Seven quantum particles joined as a network of 14 bonds: bounds from springs

Seven distinguishable particles of mass 1 move in the two-dimensional continuum at zero total momentum. They are bonded along 12, 15, 17, 24, 27, 34, 35, 36, 45, 46, 47, 56, 57, 67, and H = Σpᵢ²/2mᵢ + Σ_bonds v(r), with ħ = 1. Bound the ground-state energy E for v = −1/r and v = r.

Bounds are rounded outwards (lower ones down, upper ones up), and the constants in their formulas in the safe direction. Percentages come from the printed numbers.

If the kinetic energy is at least Σap², with each p conjugate to its bond, then E is at least the sum of the lowest levels e(a) of ap² + v. The naive split divides each particle's 1/2m equally among its bonds. Any springs kr²/2 on the bonds give a split that wastes nothing: if their ground state has ⟨r²⟩ = D on a bond, then a = kD²/2 and p = Σₗ⟨rₗ·r⟩pₗ/⟨r²⟩ (optimized Hall–Post). In the tables D, a and e are rounded down in turn, and sums count each bond of a row. For k = 1 the normal modes' z = ω² solve (z² − 10z + 23)(z⁴ − 18z³ + 116z² − 312z + 287) = 0, and are 1.97, 3.59, 4.13, 5.58, 6.32, 6.41, so Σω = ΣD ≈ 12.74.
bonds | naive a | D | a
12 | 1/6 + 1/6 = 1/3 | 1.017153 | 0.517300
15, 24 | 1/6 + 1/10 = 4/15 | 0.960304 | 0.461091
17, 27 | 1/6 + 1/10 = 4/15 | 0.930511 | 0.432925
34, 35 | 1/6 + 1/10 = 4/15 | 0.933606 | 0.435810
36 | 1/6 + 1/8 = 7/24 | 0.957112 | 0.458031
45 | 1/10 + 1/10 = 1/5 | 0.828719 | 0.343387
46, 56 | 1/10 + 1/8 = 9/40 | 0.865141 | 0.374234
47, 57 | 1/10 + 1/10 = 1/5 | 0.833199 | 0.347110
67 | 1/8 + 1/10 = 9/40 | 0.889861 | 0.395926

For v = −1/r, scaling gives e(a) = −1/a. The best springs obey k ∝ 1/D^(3/2), solved by iteration (0.06 s) and rounded.
bond | naive e | e at k = 1 | tuned k | D | a | e
12 | −3.000 | −1.934 | 0.57 | 1.2757 | 0.4638 | −2.157
15 (×2) | −3.750 | −2.169 | 0.68 | 1.1289 | 0.4333 | −2.308
17 (×2) | −3.750 | −2.310 | 0.71 | 1.0988 | 0.4286 | −2.334
34 (×2) | −3.750 | −2.295 | 0.76 | 1.0501 | 0.4190 | −2.387
36 | −3.429 | −2.184 | 0.72 | 1.0849 | 0.4237 | −2.361
45 | −5.000 | −2.913 | 1 | 0.8744 | 0.3822 | −2.617
46 (×2) | −4.445 | −2.673 | 0.93 | 0.9203 | 0.3938 | −2.540
47 (×2) | −5.000 | −2.881 | 0.98 | 0.8848 | 0.3836 | −2.607
67 | −4.445 | −2.526 | 0.88 | 0.9501 | 0.3971 | −2.519
Summing over bonds gives E ≥ −57.264 (naive), −34.213 (k = 1) and −34.006 (tuned k). Parabolas α + 2.24 kr²/2 that touch v lie above it, so envelope theory gives Σα + Σω ≤ −25.495 + 11.358 × √2.24, and E ≤ −8.495. A Gaussian with variances sD has ⟨H⟩ ≤ 2.8393/s − 17.412/√s, so E ≤ −26.694 at s = 0.106. Write it as exp(−ρ²/4s). Any function of this hyperradius ρ sees at most −0.94644∇² − 56.453/ρ in 12 dimensions, the operator that reproduces those terms, so E ≤ −27.828.
Thus −34.006 ≤ E ≤ −27.828. Relative to the best upper bound, the three splits fall short by 106%, 23% and 22%, and the envelope misses by 69%. Tuning the springs closes 3% of the gap left at k = 1.

For v = r, scaling gives e(a) ≥ 1.73721 a^(1/3). The best springs obey k ∝ 1/√D, solved by iteration (0.06 s) and rounded.
bond | naive e | e at k = 1 | tuned k | D | a | e
12 | 1.204 | 1.39454 | 0.89 | 1.067126 | 0.506747 | 1.38499
15 (×2) | 1.118 | 1.34208 | 0.92 | 0.994100 | 0.454588 | 1.33574
17 (×2) | 1.118 | 1.31418 | 0.93 | 0.963893 | 0.432026 | 1.31327
34 (×2) | 1.118 | 1.31709 | 0.94 | 0.959426 | 0.432634 | 1.31389
36 | 1.152 | 1.33911 | 0.92 | 0.987427 | 0.448505 | 1.32976
45 | 1.015 | 1.21650 | 1 | 0.839297 | 0.352209 | 1.22683
46 (×2) | 1.056 | 1.25189 | 0.98 | 0.879350 | 0.378895 | 1.25706
47 (×2) | 1.015 | 1.22088 | 1 | 0.844680 | 0.356742 | 1.23207
67 | 1.056 | 1.27562 | 0.96 | 0.905764 | 0.393796 | 1.27333
Summing over bonds gives E ≥ 15.277 (naive), 18.11801 (k = 1) and 18.11897 (tuned k). Parabolas α + 1.12 kr²/2 that touch v lie above it, so envelope theory gives Σα + Σω ≤ 6.583 + 12.406 × √1.12, and E ≤ 19.713. A Gaussian with variances sD has ⟨H⟩ ≤ 3.1015/s + 16.951 √s, so E ≤ 18.187 at s = 0.512. Functions of its hyperradius see at most −1.0339∇² + 4.9963 ρ in 12 dimensions, so E ≤ 18.171.
Thus 18.11897 ≤ E ≤ 18.171. Relative to the best upper bound, the three splits fall short by 16%, 0.29% and 0.29%, and the envelope misses by 8.5%. Tuning the springs closes 2% of the gap left at k = 1.